Weighted cluster bounds for the mass-imbalanced Hubbard model on the checkerboard lattice at n = 3/2

Spin-½ electrons move on an infinite two-dimensional lattice with sites A and B in each cell. Each cell's bonds, with the far end's cell offset in brackets, are of two types:
  α (sides): A–B, A–B(1,0), B–A(0,1), A–B(1,−1)
  β (diagonals): A–A(1,0), B–B(0,1)
Each site has six bonds.

  H = Σ_bonds [−t↑ T↑_ij − t↓ T↓_ij] + Σ_sites U d_i,

with T↑_ij = c†_i↑ c_j↑ + h.c., T↓_ij = c†_i↓ c_j↓ + h.c., n_i = n_i↑ + n_i↓ and d_i = n_i↑ n_i↓. Here t↑ = 1, t↓ = 0.8 and U = 1. There are n = 3/2 electrons per site, or 3 per cell, with any magnetization, and e is the ground-state energy per site. How well do clusters of 2 to 8 sites bound e from below?

Bounds are rounded outwards (lower ones down, upper ones up), and levels are rounded down unless marked “about”; a tiny safety margin can shift even round values. Unless stated otherwise, gaps and percentages come from the printed numbers.

Single bonds. Sharing each site's terms equally among its bonds writes H − μ Σ n_i, with μ = 6, as a sum of two-site operators h.
  α, 4 per cell: h = −T↑_12 − 0.8 T↓_12 + (1/6)(d_1 + d_2) − (n_1 + n_2). With N = 0 to 4 electrons the lowest levels are 0, −2, −3.7186, −23/6 and −11/3.
  β, 2 per cell: the same h as α.
A cell has ⟨Σ n_i⟩ = 3, so e ≥ [4 × (−3.8334) + 2 × (−3.8334) + 6 × 3]/2 = −2.5002.

Upper bounds come from trial states. Uncorrelated sites, filled at random so as to minimize just the on-site terms, have energy 0.5. A Hartree–Fock state (local spins up to 0.25, a net spin of 0.25 per site) gives e ≤ −0.499914. Separate strips holding 7/9 of the bonds, in matrix-product states of bond dimension 50, give e ≤ −0.357676. A gap is the distance from a lower bound to −0.499914, relative to the energy 0.5 + 0.499914 = 0.999914 gained over the uncorrelated sites.

Anderson's clusters. Averaging a ground state over the lattice's symmetries keeps its energy and gives equivalent terms equal means. All sites are equivalent. So if a cluster operator h has the same total coefficient, for each type of term, as one cell of H − μ Σ n_i, then 2e − 3μ = ⟨h⟩, which is at least the lowest level λ of h over all sectors of particle number and Sᶻ. Each bound has its own best μ, and a cluster's means refer to a mixture of the lowest states of h with the right density. The table gives the lower bound on e when each total is shared equally, and when the shares are optimized. Sites are named by position, so B10 is site B of cell (1,0).
row | sites | shape | bonds | largest sector | equal weights | optimized | gap | seconds
(a) | A01 B10 A11 | triangle | 2α 1β | 9 | −1.000001 | −1.000001 | 50% | <0.1
(b) | A01 B10 A11 B11 | complete graph | 4α 2β | 36 | −0.500001 | −0.500001 | 0.0087% | <0.1
(c) | A01 B01 B10 A11 B11 | four triangles, one dangling site | 5α 2β | 100 | −0.877422 | −0.500001 | 0.0087% | 0.3
(d) | A01 B01 A02 B10 A11 B11 | four triangles, 4-ring | 7α 2β | 400 | −1.151542 | −0.500001 | 0.0087% | 0.8
(e) | A01 A02 B10 A11 B11 A12 | five triangles | 6α 3β | 400 | −0.718084 | −0.500001 | 0.0087% | 1
(f) | A01 A02 B10 A11 B11 A12 B12 | eight triangles | 8α 4β | 1225 | −0.543123 | −0.500001 | 0.0087% | 3
(g) | A01 B01 A02 B10 A11 B11 A12 B12 | eight triangles, 4-ring | 10α 4β | 4900 | −0.804557 | −0.500001 | 0.0087% | 19
With equal weights (c), (d), (e), (f) and (g) each lose to some smaller cluster.

Number the sites as listed, from 1. Row (c) has bonds α 12 13 15 34 45, β 14 35. In its certificate, at μ = 3, h is the sum over rows of the coefficient times the average of the operators.
operators | equal share | mean at equal shares (uncertified) | optimized coefficient, rounded
T↑_ij on α bonds, total −4:
  T↑_12 | 1/5 | 0.69 | 0
  T↑_13, T↑_15 | 2/5 | 0.15 | −2
  T↑_34, T↑_45 | 2/5 | −0.09 | −2
T↓_ij on α bonds, total −3.2:
  T↓_12 | 1/5 | 0.34 | 0
  T↓_13, T↓_15 | 2/5 | 0.06 | −1.52
  T↓_34, T↓_45 | 2/5 | −0.04 | −1.68
T↑_ij on β bonds, total −2:
  T↑_14 | 1/2 | 0.67 | −1
  T↑_35 | 1/2 | 0.98 | −1
T↓_ij on β bonds, total −1.6:
  T↓_14 | 1/2 | 0.35 | −0.89
  T↓_35 | 1/2 | −0.01 | −0.71
d_i, total 2:
  d_1 | 1/5 | 0.32 | 0.77
  d_2 | 1/5 | 0.69 | 0.61
  d_3, d_5 | 2/5 | 0.49 | 0.4
  d_4 | 1/5 | 0.69 | 0.22
n_i, total −6:
  n_1 | 1/5 | 1.19 | −1.77
  n_2 | 1/5 | 1.67 | −0.61
  n_3, n_5 | 2/5 | 1.49 | −2.4
  n_4 | 1/5 | 1.67 | −1.22
With 0, 1, 2, … electrons the lowest levels are about 0.00, −4.36, −8.04, −8.69, −9.30, −9.74, −10.000, −10.000, −10.000, −10.000, −10.000. The proved minimum gives e ≥ [−10.000001 + 3 × 3]/2 ≥ −0.500001. Equal weights let ⟨T↑_12⟩ exceed ⟨T↑_34⟩ by 0.78, and the optimum brings both to about 0.30.

Reweighting (c) gains 0.377421, or 99.98% of its gap at equal weights. By the unrounded bounds of separate runs, reweighting only T↑_ij gives 37% of that gain, only n_i gives 17%, only d_i gives 17% and only T↓_ij gives 13%. Reweighting all but T↑_ij gives 36%, all but n_i gives over 99%, all but d_i gives over 99% and all but T↓_ij gives 70%.

Result: −0.500001 ≤ e ≤ −0.499914, a gap of 0.0087%. The lower bound comes from row (c), as worked above.